Ground-state bootstrap of coupled anharmonic modes

On the whole of ℝ², with ħ = 1, H = ½(p_x² + p_y²) + V and
  V = −x² + 0.25x⁴ − 2y² + y⁴ + 0.5x²y² − 0.1y³.
Bound the ground energy E₀ on both sides.

Bounds, including derived ones, are rounded outwards (lower ones down, upper ones up). Widths, growth factors and percentages come from the printed numbers, and keep two significant digits.

The ground state is invariant under x → −x. The partial derivatives of V are
  V_x = x³ + xy² − 2x
  V_y = x²y + 4y³ − 0.3y² − 4y
Stationarity, ⟨[H, O]⟩ = 0, gives
  O = xp_x: ⟨p_x²⟩ = ⟨x⁴⟩ + ⟨x²y²⟩ − 2⟨x²⟩
  O = yp_y: ⟨p_y²⟩ = ⟨x²y²⟩ + 4⟨y⁴⟩ − 0.3⟨y³⟩ − 4⟨y²⟩
  O = p_y: ⟨x²y⟩ + 4⟨y³⟩ − 0.3⟨y²⟩ − 4⟨y⟩ = 0
So E₀ = ⟨ε⟩, with ε = 0.75x⁴ + 1.5x²y² + 3y⁴ − 0.25y³ − 2x² − 4y².

Every state has ⟨O†O⟩ ≥ 0, and the ground state also has ⟨O†[H, O]⟩ ≥ 0, as O cannot lower its energy. For O = ∂_x + W, with a polynomial W, these are ⟨P⟩ ≥ 0 and ⟨N⟩ ≥ 0, where
  P = xV_x + W² − W_x, N = ½V_xx − 2WV_x + 0.5|∇W|², and likewise in the other variables.

From below:
  O = ∂_x + 0.4x: P₁ = x⁴ + x²y² − 1.84x² − 0.4
  O = ∂_y − 0.1 + 0.6y + 0.1x² + 0.1y²: P₂ = 0.01x⁴ + 1.02x²y² + 4.01y⁴ + 0.12x²y − 0.18y³ − 0.02x² − 3.66y² − 0.32y − 0.59
  ε − 0.5P₁ − 0.5P₂ = 0.245x⁴ + 0.49x²y² + 0.995y⁴ − 0.06x²y − 0.16y³ − 1.07x² − 2.17y² + 0.16y + 0.495
This equals −1.16 + vᵀGv, where the positive pivots of G's Gaussian elimination show that it is a sum of squares:
  v = (y², x², y, 1), G = [0.995, 0.245, −0.08, −1.1; 0.245, 0.245, −0.03, −0.535; −0.08, −0.03, 0.03, 0.08; −1.1, −0.535, 0.08, 1.655], pivots ≈ 1.0, 0.18, 0.023, 0.038
Hence E₀ ≥ −1.16.

From above:
  O = ∂_x + 1.3x: N₃ = −2.6x⁴ − 2.6x²y² + 6.7x² + 0.5y² − 0.155
  O = ∂_y + 2.7y: N₄ = −5.4x²y² − 21.6y⁴ + 1.62y³ + 0.5x² + 27.6y² − 0.3y + 1.645
  −ε − 0.29N₃ − 0.14N₄ − 0.01V_y = 0.004x⁴ + 0.01x²y² + 0.024y⁴ − 0.01x²y − 0.0168y³ − 0.013x² − 0.006y² + 0.082y − 0.18535
This equals −0.25 + vᵀGv:
  v = (y², x², y, 1), G = [0.024, 0.005, −0.0084, −0.02; 0.005, 0.004, −0.005, −0.0065; −0.0084, −0.005, 0.034, 0.041; −0.02, −0.0065, 0.041, 0.06465], pivots ≈ 0.024, 0.0030, 0.027, 0.010
Hence E₀ ≤ 0.25.

Give weight 1 to x and y and weight 2 to each momentum. Both conditions, for all O up to a total weight, and stationarity, for products of two such O, form a semidefinite program in the moments. Its least and greatest ⟨H⟩ bound E₀, and its duals are checked exactly. The width between the bounds is relative to the zero-point energy, E₀ − min V ≈ 1.21.

constraints | free moments | lower | upper | width | seconds
⟨V⟩ with position moments only | 8 | −1.3931 | none | — | 0.02
weight 2, without ⟨O†[H, O]⟩ ≥ 0 | 7 | −1.08 | none | — | 0.03
weight 2 (8 operators) | 10 | −1.08 | 0.20 | 1.1 | 0.05
weight 3 (16 operators) | 20 | −0.222 | 0.12 | 0.28 | 0.08
weight 4 (30 operators) | 30 | −0.18345 | −0.115 | 0.057 | 0.2
weight 5 (50 operators) | 48 | −0.1828720 | −0.18208 | 6.5×10⁻⁴ | 0.6
weight 6 (80 operators) | 65 | −0.18286532 | −0.1828571 | 6.8×10⁻⁶ | 2
weight 7 (120 operators) | 93 | −0.18286518 | −0.18286509 | 7.4×10⁻⁸ | 13

Trial states give E₀ ≤ −0.168 (Hartree product) and E₀ ≤ −0.18286516 (44 oscillator states a variable). The bootstrap's upper bound passes the first at weight 5.

With constraints left out at weight 5, each bound's distance from the opposite end of the best interval, [−0.18286518, −0.18286516], grows by the factor in brackets:

restriction | lower | upper
momenta appear in no product | −0.242 (×8600) | 0.19 (×470)
no product of two momenta | −0.18370 (×120) | −0.103 (×100)
no O above weight 2 mixes variables | −0.195 (×1800) | −0.084 (×130)
⟨O†[H, O]⟩ ≥ 0 only to weight 4, stationarity kept | −0.18345 (×86) | −0.115 (×86)
no O of weight 5 acts on x | −0.18329 (×62) | −0.139 (×56)

The same constraints bound other means. The further columns are uncertified.

mean of | certified at weight 5 | a loose optimum at weight 2, without ⟨O†[H, O]⟩ ≥ 0 | Hartree product state
y | [0.10340, 0.10404] | 0.035 | 0.098
x² | [0.90130, 0.90197] | 1.366 | 0.88
y² | [0.48966, 0.48983] | 0.77 | 0.48
x²y² | [0.38584, 0.38627] | 1.05 | 0.42
x⁴ | [1.7956, 1.7979] | 1.867 | 1.72
p_x² | [0.3789, 0.3802] | 0.18 | 0.38

The loose optimum has ⟨x⁴⟩/⟨x²⟩² = 1.00, as if |x| took a single value, while the true ratio is in [2.207, 2.214]. The covariance of x² and y² is in [−0.05598, −0.05506], so they are anticorrelated. A Gaussian with variances 0.7 and 0.4, centred at (0, 0.08), gives E₀ ≤ −0.026, above the best upper bound by 13% of the zero-point energy.